Pairing of 26 active neutrons in the orbits above ⁴⁰Ca: quasi-spin bounds

Above a frozen core, the model keeps five levels (f7/2, p3/2, p1/2, f5/2, g9/2) at ε = 0, 2.1, 4, 6.5, 8.5 MeV, with room for Ω = 4, 2, 1, 3, 5 time-reversed pairs. All 26 neutrons are paired (seniority 0). With p_j pairs in level j, and S₊ = Σ S_j₊ creating a pair in any state,
H = 4.2 p₂ + 8 p₃ + 13 p₄ + 17 p₅ − G S₊S₋, G = 1.5 MeV.
Bound the lowest energy E in this sector.

Bounds are rounded outwards (lower ones down, upper ones up), and the terms that go into them to the safe side. Gaps come from the printed numbers, unless stated otherwise.

The levels are quasi-spins 2, 1, 1/2, 3/2, 5/2, with S_j₊S_j₋ = p_j(Ω_j − p_j + 1). The Fermi sea p = (4, 2, 1, 3, 3) gives E ≤ 106.4 − 1.5·(4·1 + 2·1 + 1·1 + 3·1 + 3·3) = 77.9. The total quasi-spin is ≤ 15/2, so its Casimir gives S₊S₋ ≤ 13·3 = 39 and E ≥ 106.4 − 1.5·39 = 47.9. The state φ that attains 39 fills each level to 13/15, and has energy (13/15)·140.4 − 58.5 ≤ 63.18.

Hole pairs as bosons. The full levels have Σ 2ε_jΩ_j = 140.4, and S₊S₋ = S₋S₊ + 11. Since Ω_j − p_j ≥ S_j₋S_j₊/Ω_j, Cauchy–Schwarz shows that each of the 2 missing pairs takes away at most z, for any z > 17 with G Σ Ω_j/(z − 2ε_j) ≤ 1. At z = 33.796 that sum is 1.5·(4/33.796 + 2/29.596 + 1/25.796 + 3/20.796 + 5/16.796) < 1, so E ≥ 140.4 − 16.5 − 2·33.796 ≥ 56.30.

Schur complement. The state φ draws 13 of 15 places without replacement, so its energy variance is (13·2/14)·[2051.28/15 − (140.4/15)²] ≤ 91.265. Orthogonal to φ the quasi-spin is ≤ 13/2, so S₊S₋ ≤ 12·2 and H ≥ 106.4 − 1.5·24 = 70.4. The lower root of (63.18 − E)(70.4 − E) = 91.265 gives E ≥ 56.57.

Two-level pieces. Write H as a sum of four pieces, each with one step of the spectrum and a share of G, so that E is at least the sum of their minima. With q pairs above level k, a piece is tridiagonal in q, for two quasi-spins that Perron–Frobenius makes maximal.
k | piece | quasi-spins | q | lowest ≥
1 | 4.2 q − 0.24 S₊S₋ | 2, 11/2 | 9 to 11 | 29.576
2 | 3.8 q − 0.33 S₊S₋ | 3, 9/2 | 7 to 9 | 15.705
3 | 5 q − 0.48 S₊S₋ | 7/2, 4 | 6 to 8 | 14.513
4 | 4 q − 0.45 S₊S₋ | 5, 5/2 | 3 to 5 | −1.310
Piece 1 has diagonal (30.36, 35.76, 42.12) and off-diagonal −0.24·(√80, √66). Shifted by −29.576, its pivots are 0.784, 0.306, 0.14 > 0.
Piece 2 has diagonal (17.69, 21.82, 27.27) and off-diagonal −0.33·(√96, √90). Shifted by −15.705, its pivots are 1.99, 0.848, 0.011 > 0.
Piece 3 has diagonal (18, 22.52, 28.96) and off-diagonal −0.48·(√98, √96). Shifted by −14.513, its pivots are 3.49, 1.53, 0.0070 > 0.
Summing all four, E ≥ 58.48.

Barta. No off-diagonal element of H is positive, so E is at least the least local energy Hψ/ψ of any ψ > 0. With the amplitude Π x_j^p_j on each placement of the 13 pairs, Hψ/ψ = Σ 2ε_j p_j − G[13 + (Σ p_j/x_j)(Σ (Ω_j − p_j) x_j)]. For x = 1, 0.8757, 0.7641, 0.6153, 0.497, the five lowest of the 14 fillings p and the highest are
(4, 2, 1, 3, 3): 106.4 − 1.5·(13 + 18.5046·0.994) ≥ 59.309
(2, 2, 1, 3, 5): 140.4 − 1.5·(13 + 20.52865·2) ≥ 59.314
(4, 1, 0, 3, 5): 128.2 − 1.5·(13 + 20.078·1.6398) ≥ 59.314
(4, 2, 1, 1, 5): 114.4 − 1.5·(13 + 19.2783·1.2306) ≥ 59.314
(4, 0, 1, 3, 5): 132 − 1.5·(13 + 20.2448·1.7514) ≥ 59.314
(3, 2, 1, 3, 4): 123.4 − 1.5·(13 + 19.5166·1.497) ≥ 60.075
So E ≥ 59.309.

The projected BCS state (S₁₊ + 0.87 S₂₊ + 0.76 S₃₊ + 0.61 S₄₊ + 0.49 S₅₊)¹³|0⟩/13! has a squared norm of about 0.00863, the t¹³ coefficient of (1 + t)⁴ (1 + 0.7569 t)² (1 + 0.5776 t) (1 + 0.3721 t)³ (1 + 0.2401 t)⁵. It has ⟨p⟩ ≈ 3.77, 1.85, 0.903, 2.56, 3.91 and, from unrounded values, Σ 2ε_j⟨p_j⟩ ≤ 114.8285 and ⟨S₊S₋⟩ ≥ 36.875325, so E ≤ 114.8285 − 1.5·36.875325 ≤ 59.5156. Barta's least and greatest local energies Hψ/ψ for a converged ψ > 0 (14 components, 10 ms) give 59.5142 ≤ E ≤ 59.5143, with ⟨p⟩ ≈ 3.77, 1.85, 0.902, 2.56, 3.92. That upper bound is a gain of 18.3857 MeV on the sea, of which this projected state misses 0.0071%.

The column G = 1.5 gives the gap from each lower bound above to 59.5143, as a share of that gain. The other two use their own gains, and retuned, unrounded bounds.
method | G = 0.375 | G = 1.5 | G = 6 | time
Casimir | 361% | 63% | 14% | <1 ms
bosons | 56% | 17% | 11% | 0.1 s
Schur | 377% | 16% | 0.19% | <1 ms
two-level pieces | 56% | 5.6% | 0.31% | 60 ms
Barta | 9.6% | 1.1% | 0.068% | 20 ms